The vertical singlet–triplet gap of phenanthridine, by partitioning

Phenanthridine, C₁₃H₉N, has the SMILES c1ccc2c(c1)cnc1ccccc12, whose order numbers its heavy atoms. It is held planar, with these (y, z) in Å: C1 (0.08, −3.51), C2 (1.34, −2.86), C3 (1.43, −1.48), C4 (0.26, −0.68), C5 (−1.00, −1.34), C6 (−1.07, −2.75), C7 (−2.19, −0.53), N8 (−2.21, 0.77), C9 (−1.00, 1.44), C10 (−1.04, 2.85), C11 (0.12, 3.59), C12 (1.37, 2.94), C13 (1.43, 1.56), C14 (0.26, 0.77). Hydrogens lie on the outer bisectors, with C–H = 1.09 Å. Ĥ is the Coulomb Hamiltonian of 8 of its 14 valence π electrons (86 electrons in all are frozen) in 8 orbitals: π₄² π₅² π₆² π₇² of Hartree–Fock (RHF) in 6-31G, and the lowest 4 of the 7 virtual π combinations closest to the STO-3G space. Its rounded integrals define a finite-basis problem, not the continuum one. Energies are in mEh, with totals counted from E(RHF) = −551.795 Eh. The Fock levels are π₄ −390, π₅ −362, π₆ −305, π₇ −300, π₈ 144 (20% on C7), π₉ 166, π₁₀ 235 and π₁₁ 276 (17% on C14). Percentages are uncertified weights of orbitals on atoms and, below, of vectors in excitations i → a of the RHF determinant (only the largest are listed). The active orbitals are then relaxed to minimize the mean energy of the two states below (CASSCF), and keep their names.

Bound G = E(triplet) − E(singlet) between the lowest states of each spin in these orbitals (labels in Cs), from growing sets of perturbatively selected configurations. Bounds are rounded outwards. Widths are taken from the printed bounds; other table entries, intermediate steps and diagnostics use unrounded values.

As an exception, the bounds on G come from the printed bounds on the two energies. The Ritz bound U is rounded up.

Each set starts from the heaviest configuration in its spin's lowest state, as found by an untimed diagonalization. The kept configurations give a Ritz bound U, with residual r. Replacing Ĥ's block among the others by anything smaller gives a lower bound, as a small Schur complement. Two choices are a flat floor q, and a scaled diagonal U + κ(D − U), with D each configuration's mean energy. The best q and κ are found from that whole block, and proved by Cholesky factorizations. For small r, the scaled bound is usually about U − e₂/κ, where e₂ = Σr²/(D − U) is the second-order correction.

The singlet (1764 ¹A′ states) starts from RHF's occupations. Its largest second-order terms are 6.86 (π₆ π₇ → π₈ π₉), 3.73 (π₄ π₆ → π₉ π₁₁) and 3.02 (π₅ π₇ → π₈ π₁₀). With a residual norm of 208.29 and q = 145, the flat bound is 72.86 − √(72.14² + 208.29²) ≈ −147.6.
kept | ms | U | ‖r‖ | q | flat bound | e₂ | κ | scaled bound | state that limits κ
1 | 1400 | 0.8 | 208 | 145 | −147.6 | 69.6 | 0.39 | −118.5 | 6.3% π₆ π₇ → π₉²
7 | 1700 | −11.7 | 193 | 146 | −146.1 | 57.6 | 0.41 | −115.8 | 18% π₆ → π₈
28 | 1400 | −39.6 | 139 | 148 | −119.6 | 25.7 | 0.45 | −91.9 | 17% π₆ → π₈
107 | 1500 | −62.6 | 78.8 | 171 | −98.2 | 5.58 | 0.54 | −74.4 | 26% π₇ → π₈
312 | 1400 | −67.5 | 40.6 | 185 | −111.4 | 1.33 | 0.58 | −70.1 | 17% π₄ → π₈
794 | 2300 | −68.82 | 16.9 | 224 | −70.01 | 0.207 | 0.68 | −69.16 | 7.7% π₅ → π₉
With 312 kept, the scaled bound is 1.0 under the uncertified −69.051, and the flat one 42. Plain U − e₂ is no bound: with 1 kept it gives −68.8, above that −69.051.

The triplet (2352 ³A′ states) starts from π₇ → π₈. Left outside is a state that is 35% π₆ → π₉, too low for a useful κ. With a residual norm of 182.89 and q = 91, the flat bound is 139.77 − √(48.77² + 182.89²) ≈ −49.6.
kept | ms | U | ‖r‖ | q | flat bound | e₂ | κ | scaled bound | state that limits κ
1 | 2200 | 188.6 | 183 | 91 | −49.6 | – | – | – | 35% π₆ → π₉
7 | 1900 | 152.9 | 189 | 130 | −52.3 | – | – | – | 30% π₅ → π₈
33 | 3800 | 124.8 | 170 | 202 | −21.0 | 42.1 | 0.32 | 27.9 | 4.9% π₅ π₆ → π₈ π₉
133 | 3300 | 99.1 | 119 | 213 | 1.0 | 18.4 | 0.39 | 54.5 | 5.1% π₆ π₇ → π₉ π₁₀
405 | 3600 | 84.2 | 69.3 | 328 | 60.7 | 4.85 | 0.53 | 74.3 | 14% π₆ π₇ → π₉²
1058 | 6500 | 79.20 | 25.8 | 370 | 76.45 | 0.534 | 0.65 | 78.31 | 4.5% π₆ π₇ → π₈²
With 405 kept, the scaled bound is 4.3 under the uncertified 78.612, and the flat one 18. Plain U − e₂ is no bound: with 33 kept it gives 82.7, above that 78.612. Ignoring the signs outside the kept 405, as Gershgorin's discs do, would cut κ from 0.53 to −1.27.

Row by row, with the better lower bound, G lies in [−50.4, 307.1], [−40.6, 268.7], [67.5, 216.7], [117.1, 173.5], [141.8, 154.3] and [147.13, 148.36]. The last is [4.003, 4.038] eV, with a width of 0.83% of the uncertified |G| = 147.7 mEh. In this space the singlet is lower, as row 3 is the first to show.